Local energies of the spin-(3/2, ½) XXZ chain with single-ion anisotropy and a staggered field along z

Each cell n ∈ ℤ has spins aₙ and bₙ of lengths 3/2 and ½ (ħ = 1), and

H = Σₙ [aˣₙbˣₙ + aʸₙbʸₙ + bˣₙaˣₙ₊₁ + bʸₙaʸₙ₊₁ + 1.5 (aᶻₙbᶻₙ + bᶻₙaᶻₙ₊₁) + 0.25 [(aᶻₙ)² + aᶻₙ] − 0.25 bᶻₙ].

Bound the ground-state energy per cell, e, by Barta's inequality with Jastrow functions.

Bounds are rounded outwards (lower ones down, upper ones and ⟨H⟩ up). Gaps come from the printed bounds.

Turning every aₙ by π about z leaves no positive off-diagonal element. The ground state is then nonnegative, so for any ψ > 0, e is an average of the local energy Hψ/ψ per cell over configurations, and at least its minimum. For spins of length s and z component m, put ψ = φ Π √binomial(2s, s + m). A step from m to m ± 1 then contributes s ∓ m in place of a square root. A pattern lists the sites in the order a₁, b₁, a₂, … and repeats. Single and double arrows are m = ±½ and ±3/2.

For φ = 1 the local energy is 3.0625 on ⇑↑, −4.1875 on ⇑↓, −0.1875 on ↑↑, −2.4375 on ↑↓, −5.1875 on ⇓↑ and −4.0625 on ↓↑⇓↑, and a search of all patterns finds nothing lower than −5.1875.

For φ = Πₙ u^(bᶻₙ) v^((aᶻₙ)²), lowering aᶻₙ and raising bᶻₙ multiplies φ by u v^(−2aᶻₙ + 1); lowering bᶻₙ and raising aᶻₙ₊₁, by u⁻¹ v^(2aᶻₙ₊₁ + 1) (with the values before the move).

pattern | local energy | at u = 5/4, v = 5/3
⇑↑ | 3.0625 | 3.0625
⇑↓ | −1.1875 − 3uv⁻² | −2.5375
↑↑ | 0.8125 − u⁻¹v² | −1.4097
↑↓ | −0.4375 − 2u | −2.9375
↓↓ | 0.8125 − uv² | −2.6597
⇓↑ | −2.1875 − 3u⁻¹v⁻² | −3.0515
↑↓↓↓ | 0.1875 − u − 0.5uv² | −2.7986

Each piece of the local energy depends on at most two consecutive spins, so a configuration is a path through overlapping words, and the lowest is a cycle. The table shows a few, including the lowest from a search of them all, the pattern ⇓↑, so e ≥ −3.0515.

For φ = Πₙ u^(bᶻₙ) v^((aᶻₙ)²) w^(2 (aᶻₙbᶻₙ + bᶻₙaᶻₙ₊₁)), lowering aᶻₙ and raising bᶻₙ multiplies φ by u v^(−2aᶻₙ + 1) w^(−2bᶻₙ₋₁ + 2aᶻₙ + 2aᶻₙ₊₁ − 1); lowering bᶻₙ and raising aᶻₙ₊₁, by u⁻¹ v^(2aᶻₙ₊₁ + 1) w^(−2aᶻₙ − 2aᶻₙ₊₁ + 2bᶻₙ₊₁ − 1).

pattern | local energy | at u = 3/2, v = 15/16, w = 10/13
⇑↑ | 3.0625 | 3.0625
⇑↓ | −1.1875 − 3uv⁻²w⁶ | −2.2482
↑↑ | 0.8125 − u⁻¹v²w⁻² | −0.1777
↑↓ | −0.4375 − 2uw² | −2.2126
⇓↑ | −2.1875 − 3u⁻¹v⁻²w⁶ | −2.6589
↑↑⇓↓ | 0.1875 − 0.75u⁻¹v⁻² − 0.25u⁻¹v² − 0.5uw⁻⁴ | −2.66995
↓↑↓↓ | −0.0625 − u⁻¹ − 0.5uv²w⁻⁴ | −2.6118

With words of four spins, the search finds no cycle below the pattern ↑↑⇓↓, so e ≥ −2.6700.

A matrix-product state of bond dimension 16 gives e ≤ −2.51059. Each row below optimizes one factor for every product of z components of its type, but for the conserved total, whose factor affects only ⟨H⟩ and is tuned for that. Distances count places in the order above. The factors printed above were simplified, so a row of the same type can do better. A gap is the distance to −2.51059 as a fraction of that bound's depth below the infinite-temperature energy of 0.3125.

products | factors | e ≥ | gap | some lowest patterns | ⟨H⟩ in ψ | time without ⟨H⟩
one site, degree ≤ 2 | 2 | −2.979 | 17% | ↑↓, ↓↓, ⇓↑ | −0.718 | 0.01 s
pairs, distance ≤ 1 | 4 | −2.651 | 5.0% | ⇓↑, ↑↑⇓↓, ↑↓⇓↑ | −2.185 | 0.03 s
pairs, distance ≤ 2 | 6 | −2.584 | 2.6% | ⇓↑, ↓↑⇓↑↓↓, ↑↑⇓↑↑↓⇓↓ | −2.154 | 0.03 s
pairs, distance ≤ 3 | 8 | −2.578 | 2.4% | ⇓↑, ↓↑⇓↑↓↓, ↑↑⇓↑↑↓⇓↓ | −2.237 | 0.1 s
pairs, distance ≤ 4 | 10 | −2.565 | 1.9% | ⇓↑, ⇑↑↓↓↓↑, ↑↑↑↓⇓↑⇓↓ | not computed | 1 s
degree ≤ 4, distance ≤ 1 | 9 | −2.565 | 1.9% | ⇑↓, ↑↓, ⇓↑ | −2.232 | 0.08 s
degree ≤ 4, distance ≤ 2 | 21 | −2.526 | 0.55% | ↓↓, ⇓↑, ↑↑⇓↓ | −2.259 | 1 s

So local energies and that state give −2.526 ≤ e ≤ −2.51059. The lower bound comes from the optimized factors of the row “degree ≤ 4, distance ≤ 2”, by a separate certificate that is not printed. For comparison, locally translation-invariant density matrices on six spins give e ≥ −2.51156 (0.5 s), a gap of 0.00097, which is 16 times narrower than the 0.01541 of local energies. Altogether, with those density matrices, −2.51156 ≤ e ≤ −2.51059.